Sturmian bounds for H₇⁶⁺ as a piece of the triangular lattice

Nuclei 1–7, each of charge 1, are fixed in the xy plane at (0,1), (0,3), (1,0), (1,2), (1,4), (2,1) and (2,3), with x in units of 0.6 and y in units of 0.6√3. An electron in ℝ³, at distances r₁, …, r₇ from them, has H = −½Δ − 1/r₁ − … − 1/r₇ in atomic units. We enclose its ground energy E.

Bounds are rounded outwards (lower ones down, upper ones up), and the ratios Mv/v up for E's lower bound and down for its upper one. Gaps and percentages of −E come from the printed bounds.

The point group D₂h makes the sites within {1,2,6,7} and {3,5} equivalent. The table gives the distances Rᵢⱼ, the potential of the other charges Zⱼ, and ⟨H⟩ (rounded up) in each nucleus's own 1s orbital. Distances, overlaps and matrices are shown rounded, but used unrounded.
site | to 1 | to 2 | to 3 | to 4 | to 5 | to 6 | to 7 | Σ Zⱼ/Rᵢⱼ | 1s energy
1 | 0 | 2.08 | 1.2 | 1.2 | 3.17 | 1.2 | 2.4 | 3.71 | −3.67
3 | 1.2 | 3.17 | 0 | 2.08 | 4.16 | 1.2 | 3.17 | 3.02 | −3.15
4 | 1.2 | 1.2 | 2.08 | 0 | 2.08 | 1.2 | 1.2 | 4.30 | −4.08
Site 4 gives E ≤ −4.08, and merging all 7 units of charge gives E ≥ −24.5.

In the inner product of −½Δ + k²/2, k/rᵢ = Σₙ Pᵢₙ/n, where Pᵢₙ projects on the n² Sturmians of shell n about site i (hydrogen orbitals, all with exponent k). So H ≥ −k²/2 exactly when K = Σ ZᵢPᵢₙ/n is at most k (Birman–Schwinger). Past shell N, replacing 1/n by 1/(N+1) raises K and gives a lower bound on E, while replacing it by 0 gives an upper bound. As Σₙ Pᵢₙ = 1, either leaves a finite matrix.

For N = 1, K ≤ 3.5 + ½Σ ZᵢPᵢ₁, and that sum's nonzero eigenvalues are those of Mᵢⱼ = S(Rᵢⱼ)Zⱼ, with the overlap S(R) = (1+kR)e^(−kR). For a positive v, the top one lies between the least and greatest (Mv)ᵢ/vᵢ (Collatz–Wielandt). At k = 4.1, S(1.2) = 0.043, S(2.08) = 0.0019, S(2.4) = 0.00058 and the rest are under 0.0005. Here are M, with its columns summed over equivalent sites, and a v:
M | 1,2,6,7 | 3,5 | 4 | v | Mv/v
1 | 1.046 | 0.043 | 0.043 | 1 | 1.133
3 | 0.086 | 1.000 | 0.002 | 1 | 1.089
4 | 0.173 | 0.004 | 1 | 1 | 1.177
So K ≤ 3.5 + 1.177/2 ≤ 4.1, and E ≥ −8.405.
For the upper bound, K ≥ Σ ZᵢPᵢ₁. At k = 2, S(1.2) = 0.308, S(2.08) = 0.081, S(2.4) = 0.048, S(3.17) = 0.013 and S(4.16) = 0.0023. Here are M, with its columns summed over equivalent sites, and a v:
M | 1,2,6,7 | 3,5 | 4 | v | Mv/v
1 | 1.437 | 0.321 | 0.308 | 3 | 2.062
3 | 0.643 | 1.002 | 0.081 | 2 | 2.127
4 | 1.234 | 0.161 | 1 | 4 | 2.006
So K reaches 2.006 ≥ 2, and E ≤ −2.

More shells, with k tuned, give these bounds in interval arithmetic. Only functions invariant under D₂h are needed, as the ground state is positive.
N | functions | tail 7/(N+1) | lower | upper | gap/(−E) | time
1 | 3 | 7/2 | −8.28 | −2.05 | 133% | 20 ms
2 | 9 | 7/3 | −5.51 | −3.13 | 51% | 10 ms
3 | 22 | 7/4 | −4.92 | −3.89 | 22% | 20 ms
4 | 41 | 7/5 | −4.76 | −4.33 | 9.2% | 20 ms
6 | 110 | 1 | −4.686 | −4.612 | 1.6% | 30 ms
8 | 230 | 7/9 | −4.676 | −4.654 | 0.47% | 70 ms
12 | 679 | 7/13 | −4.6711 | −4.6654 | 0.12% | 0.4 s
16 | 1500 | 7/17 | −4.6700 | −4.6673 | 0.058% | 2.4 s
17 | 1779 | 7/18 | −4.6699 | −4.6676 | 0.049% | 3.7 s
From N = 8 to 17 the gap falls like N^−3.0. The upper bound passes site 4's −4.08 by N = 4. An uncertified Ritz calculation in 301 Gaussians gives −4.6690.

A cut only misprices the weight beyond it. Here, uncertified, are the N = 17 trial state's weights ⟨Pᵢₙ⟩ in percent, the Gaussians' ⟨1/rᵢ⟩ = −∂E/∂Zᵢ, and the same derivative of the N = 2 lower bound.
site | n=1 | 2 | 3 | 4 | 5 | 6 | n>6 | ⟨1/rᵢ⟩ | at N=2
1 | 15.1 | 28.5 | 29.2 | 16.6 | 6.5 | 2.1 | 2.0 | 0.858 | 1.22
3 | 2.8 | 10.5 | 21.9 | 24.6 | 18.4 | 11.4 | 10.4 | 0.539 | 0.993
4 | 44.4 | 35.8 | 15.8 | 2.5 | 0.9 | 0.1 | 0.5 | 1.30 | 1.51
So ⟨−½Δ⟩ ≈ −4.669 + 4×0.858 + 2×0.539 + 1.30 ≈ 1.1. Cutting only some sites from 12 shells to 2 drops the lower bound from −4.672 to −5.036 for {3,5} (7.8% of −E), −4.975 for {1,2,6,7} (6.5%) and −4.682 for {4} (0.21%).

Multiplying every length by t, at N = 12, with the nuclear repulsion U ≥ 12.59/t:
t | E | gap/(−E) | E + U at least
0.25 | [−11.7213, −11.7186] | 0.023% | 38.6
0.5 | [−7.6714, −7.6678] | 0.047% | 17.5
0.75 | [−5.7800, −5.7754] | 0.080% | 11.0
1 | [−4.6711, −4.6654] | 0.12% | 7.91
1.25 | [−3.9381, −3.9312] | 0.18% | 6.13
1.5 | [−3.4160, −3.4077] | 0.24% | 4.97
2 | [−2.721, −2.708] | 0.48% | 3.57
E rises with t (Lieb–Simon), so each row's lower bound holds out to the next, starting from −24.5 at t = 0. That keeps E + U above hydrogen's −0.5 for all t ≤ 2.